Second-order bounds on the spin population of Al in AlN⁻

AlN⁻ has a bond of 1.71 Å, with z pointing from Al to N. Ĥ is the Coulomb Hamiltonian of 9 electrons (12 more are frozen) in 8 orbitals: 5σ² 6σ² 2π⁴ 7σ¹ of Hartree–Fock (ROHF) in aug-cc-pVDZ, and the 3 virtual combinations closest to the STO-3G space. Its rounded integrals define a finite-basis problem, not the continuum one. Energies are in Eh, with totals counted from E(ROHF) = −296.272 Eh. The spin-averaged Fock levels are 5σ −0.720 (84% on N), 6σ −0.144 (94% on Al), 2π −0.123 (83% on N), 7σ 0.045 (88% on N), 3π 0.463 (83% on Al) and 8σ 0.793 (76% on Al). Percentages are uncertified weights of orbitals on atoms and, below, of vectors in excitations i → a of the ROHF determinant (only the largest are listed).

ψ is the lowest of 616 ²A₁ states (in C₂v), and A is the spin population of Al, n↑ − n↓ on that atom for the largest S_z. Operators are projected on these states. Atomic orbitals are the valence STO-3G functions, projected on the active orbitals and Löwdin-orthogonalized. Enclose ⟨A⟩ in ψ with a width quadratic in the error of the trial states φ: configuration interaction truncated by excitation rank. A sharp floor under the second level may be used. Bounds are rounded outwards. Widths are taken from the printed bounds; other table entries, intermediate steps and diagnostics use unrounded values.

As exceptions, shares of the width and ratios quoted in the text come from the printed numbers. The bound s on the sine of φ's angle to ψ is rounded up.

The one-electron matrix of n↑ has the rounded eigenvalues 0 (×4), 1 (×4). Filling the unrounded ones from either end with 5 up spins and 4 down spins gives A₋ = −3 ≤ A ≤ A₊ = 4. The second ²A₁ level (64% 6σ → 7σ), rounded down, is β = 0.043. A verified Cholesky factorization of Ĥ − β plus a rank-one term proves that only ψ lies below it (this step needs the whole matrix, and is not timed below). Let E and a be the means in φ, r = (Ĥ − E)φ, σ = ‖r‖ and f = (A − a)φ. By Temple and Eckart, the sine of φ's angle to ψ is at most s = σ/√(σ² + (β − E)²).

For x ⊥ φ, subtracting [Ĥ, |x⟩⟨φ| − |φ⟩⟨x|] from A leaves ⟨A⟩ unchanged since ψ is an eigenstate (the hypervirial theorem). In φ, the mean becomes a′ = a − 2⟨r, x⟩ and the spread ρ = ‖f − Kx‖, where K is Ĥ − E projected off φ. Splitting ψ along and across φ then puts ⟨A⟩ between a′ ∓ 2sρ + s²(A∓ − a′ ∓ 2σ‖x‖), and solving Kx ≈ f removes the term linear in s.

CISDTQ5 has E = −0.0632 and σ = 0.005763, so s = 0.005763/√(0.005763² + 0.1062²) ≈ 0.0542. It has a = 0.2098, ‖f‖ = 0.7387 and ⟨r, f⟩ = 2.98×10⁻⁶. On f, K has mean 0.34395 and root mean square 0.47166, so the best multiple is x = (0.34395/0.47166²) f = 1.55 f, with ρ = 0.7387×√(1 − (0.34395/0.47166)²) ≈ 0.505. With x minimizing ρ among m vectors f, Kf, …:
m | ms | ρ | ‖x‖ | a′ | 2sρ | lower | upper
0 | – | 0.739 | 0 | 0.2098 | 0.0801 | 0.12 | 0.31
1 | 5 | 0.505 | 1.14 | 0.2098 | 0.0548 | 0.14 | 0.28
2 | 13 | 0.335 | 2.30 | 0.2099 | 0.0363 | 0.164 | 0.258
4 | 25 | 0.216 | 3.17 | 0.2099 | 0.0234 | 0.176 | 0.245
8 | 36 | 0.101 | 4.06 | 0.2099 | 0.0110 | 0.189 | 0.233
16 | 54 | 0.00366 | 4.49 | 0.2099 | 0.000397 | 0.199 | 0.222
32 | 86 | 5.51×10⁻⁷ | 4.49 | 0.2099 | 5.98×10⁻⁸ | 0.200 | 0.222

At m = 16 the bounds are 0.2099 − 0.000397 − 0.00294×(3.210 + 0.052) and 0.2099 + 0.000397 + 0.00294×(3.790 + 0.052). The two terms in ρ are then 3.5% of the width, against 84% at m = 0. The last x is 46% 6σ → 7σ, 20% 2π → 3π and 20% 6σ 2π → 7σ 3π, and its largest contributions to a′ − a are 3.9×10⁻⁵ (6σ 2π⁴ 7σ → 3π⁴ 8σ²), 2.8×10⁻⁵ (5σ 6σ 2π⁴ → 3π⁴ 8σ²) and 1.9×10⁻⁵ (5σ² 6σ 2π³ → 7σ 3π³ 8σ²).

Diagonalization gives 0.2099, from which these errors are counted. Each row uses the first m within 15% of its best width, and the last column divides its width by 0.0815, the distance from ROHF's 0.1284 to the uncertified true 0.2099 (A₋ or A₊ marks a bound no better than that):
φ | dimension | σ | s | error of a | of the last a′ | width at m = 0 | m used | lower | upper | relative width
ROHF | 1 | 0.255 | 0.987 | −0.081 | 0.087 | 7.0 | 0 | A₋ | A₊ | 86
CIS | 12 | 0.251 | 0.984 | −0.11 | 0.094 | 7.0 | 0 | A₋ | A₊ | 86
CISD | 79 | 0.111 | 0.743 | −0.042 | −0.0022 | 6.1 | 1 | −2.5 | 3.2 | 70
CISDT | 258 | 0.0584 | 0.489 | −0.018 | −0.00093 | 3.2 | 8 | −0.8 | 1.4 | 27
CISDTQ | 478 | 0.0244 | 0.225 | −0.0021 | −4.8×10⁻⁵ | 1.1 | 16 | 0.03 | 0.42 | 4.8
CISDTQ5 | 588 | 0.00576 | 0.0542 | −9.1×10⁻⁵ | −1.5×10⁻⁶ | 0.19 | 16 | 0.199 | 0.222 | 0.28
CISDTQ56 | 614 | 0.00156 | 0.0148 | −8.9×10⁻⁶ | −8.4×10⁻⁸ | 0.046 | 16 | 0.2090 | 0.2109 | 0.023

For ROHF and CIS the commutator gains less than 15%. From CIS to CISDTQ56, s falls 66-fold, the plain width 150-fold and the corrected one 3700-fold. The ROHF value, 0.12841, is first excluded by CISDTQ5, and CISDTQ56 proves that correlation in this space raises ⟨A⟩ by 0.0805 to 0.0825. ⟨A⟩ is positive, as CISDTQ is the first to prove. Of the uncertified shift, 0.0815, changes of spin occupation (chiefly 6σ +0.072, 2π +0.006, 7σ −0.085 and 8σ +0.007) supply 0.0632. The other 0.0183 is off-diagonal, A_pq times the spin density matrix, with its largest terms from 6σ–7σ (2×0.159×0.203 ≈ 0.065) and 2π–3π (4×0.377×(−0.0307) ≈ −0.046).

Changing Al–N from 1.71 Å, with new orbitals, CISDTQ56 gives:
Al–N | ROHF | range | s | m | ρ | a′ | lower | upper
1.50 Å | 0.09 | [−3, 4] | 0.015 | 16 | 0.0021 | 0.1608 | 0.1600 | 0.1617
2.00 Å | 0.162 | [−3, 4] | 0.010 | 32 | 8.5×10⁻⁷ | 0.20555 | 0.20523 | 0.20594
2.30 Å | 0.168 | [−3, 4] | 0.0051 | 32 | 4.4×10⁻⁶ | 0.15588 | 0.15579 | 0.15599
2.70 Å | 0.119 | [−3, 4] | 0.0028 | 32 | 1.7×10⁻⁵ | 0.045442 | 0.045419 | 0.045472

So ⟨A⟩ is higher at 1.71 Å than at any other value shown.